Charge transfer with three strictly correlated electrons on 7 sites of a face-centred cubic lattice

A finite lattice model has three electrons, at most one per site. With coordinates in units of 1/√2, the sites are A (1,0,0), B (0,1,0), C (2,0,1), D (1,1,1), E (0,2,1), F (1,2,2), G (0,3,2). The Coulomb pair energy 36/r is rounded to w = 36, 21, 18, 14 at squared distances r² = 1, 3, 4, 7. For 0 ≤ x ≤ 0.9 the mean occupations are ρ = A 0.35, B 0.45, C 0.3, D 0.9 − x, E 0.55, F 0.45, G x. A plan is a mixture of configurations (lists of occupied sites) with these means, and V(x) is the least mean repulsion of any plan.

The pair energies are
   B  C  D  E  F  G
A 36 36 36 21 18 14
B    21 36 36 21 18
C       36 18 21 14
D          36 36 21
E             36 36
F                36

Lower bounds. For a potential u on the sites, let c be the least of repulsion minus summed u over the 35 configurations. Averaging over a plan gives V(x) ≥ c + Σ u_i ρ_i(x), a line of slope u_G − u_D. Each u below is optimal at the stated x, and a configuration that attains c is in brackets.
1. At x = 0, u = (9, 13, 6, 36, 22, 18, 0) has c = 93 − 67 = 26 (ADE) and Σuρ = 63.4 − 36x, so V ≥ 89.4 − 36x.
2. At x = 0.9, u = (3, 10, 0, 22, 25, 22, 18) has c = 75 − 50 = 25 (AEF) and Σuρ = 49 − 4x, so V ≥ 74 − 4x.
3. Lines 1 and 2 cross at x ≈ 0.48, where u = (0, 4, 0, 22, 19, 7, 0) has c = 71 − 22 = 49 (ADG) and Σuρ = 35.2 − 22x, so V ≥ 84.2 − 22x.
4. Lines 1 and 3 cross at x ≈ 0.37, where u = (3, 7, 3, 25, 19, 10, 0) has c = 71 − 28 = 43 (ADG) and Σuρ = 42.55 − 25x, so V ≥ 85.55 − 25x.
5. Lines 2 and 3 cross at x ≈ 0.57, where u = (0, 7, 0, 22, 22, 22, 15) has c = 75 − 44 = 31 (AEF) and Σuρ = 44.95 − 7x, so V ≥ 75.95 − 7x.

Upper bounds. At both ends, and wherever the highest line changes, a plan attains it:
x = 0: 0.35 ADE + 0.35 BDF + 0.2 CDE + 0.1 BCF costs 0.35·93 + 0.35·93 + 0.2·90 + 0.1·63 = 89.4.
Lines 1 and 4, x = 3.85/11 = 0.35: 0.35 AEF + 0.35 BDG + 0.2 CDE + 0.1 BCF costs 0.35·75 + 0.35·75 + 0.2·90 + 0.1·63 = 76.8.
Lines 4 and 3, x = 1.35/3 = 0.45: 0.35 AEF + 0.35 BDG + 0.1 BCG + 0.1 CDE + 0.1 CEF costs 0.35·75 + 0.35·75 + 0.1·53 + 0.1·90 + 0.1·75 = 74.3.
Lines 3 and 5, x = 8.25/15 = 0.55: 0.35 AEF + 0.35 BDG + 0.1 BCG + 0.1 CEF + 0.1 CEG costs 0.35·75 + 0.35·75 + 0.1·53 + 0.1·75 + 0.1·68 = 72.1.
Lines 5 and 2, x = 1.95/3 = 0.65: 0.35 AEF + 0.25 BDG + 0.2 CEG + 0.1 BCG + 0.1 BFG costs 0.35·75 + 0.25·75 + 0.2·68 + 0.1·53 + 0.1·75 = 71.4.
x = 0.9: 0.35 BFG + 0.25 AEG + 0.2 CEG + 0.1 AEF + 0.1 BCG costs 0.35·75 + 0.25·71 + 0.2·68 + 0.1·75 + 0.1·53 = 70.4.
Mixing neighbouring plans attains it in between, so V is exact throughout. Its greatest sag below its end-to-end chord is 5.69, and relative to that the largest gap was 27% with 2 lines and 4.4% with 3 or 4.

At a kink two potentials are optimal, so their difference stops a combination of counts n from fluctuating:
x | slope | in every optimal plan
0.35 | −36 → −25 | 6n(G) + 3n(CE) − 2n(F) − 5n(D) = 1, and also n(DF) = 1
0.45 | −25 → −22 | n(EG) = 1
0.55 | −22 → −7 | 5n(FG) + n(BE) = 6
0.65 | −7 → −4 | n(CDF) = 1
For any bias b between −22 and −7, V(x) − bx is least at x = 0.55.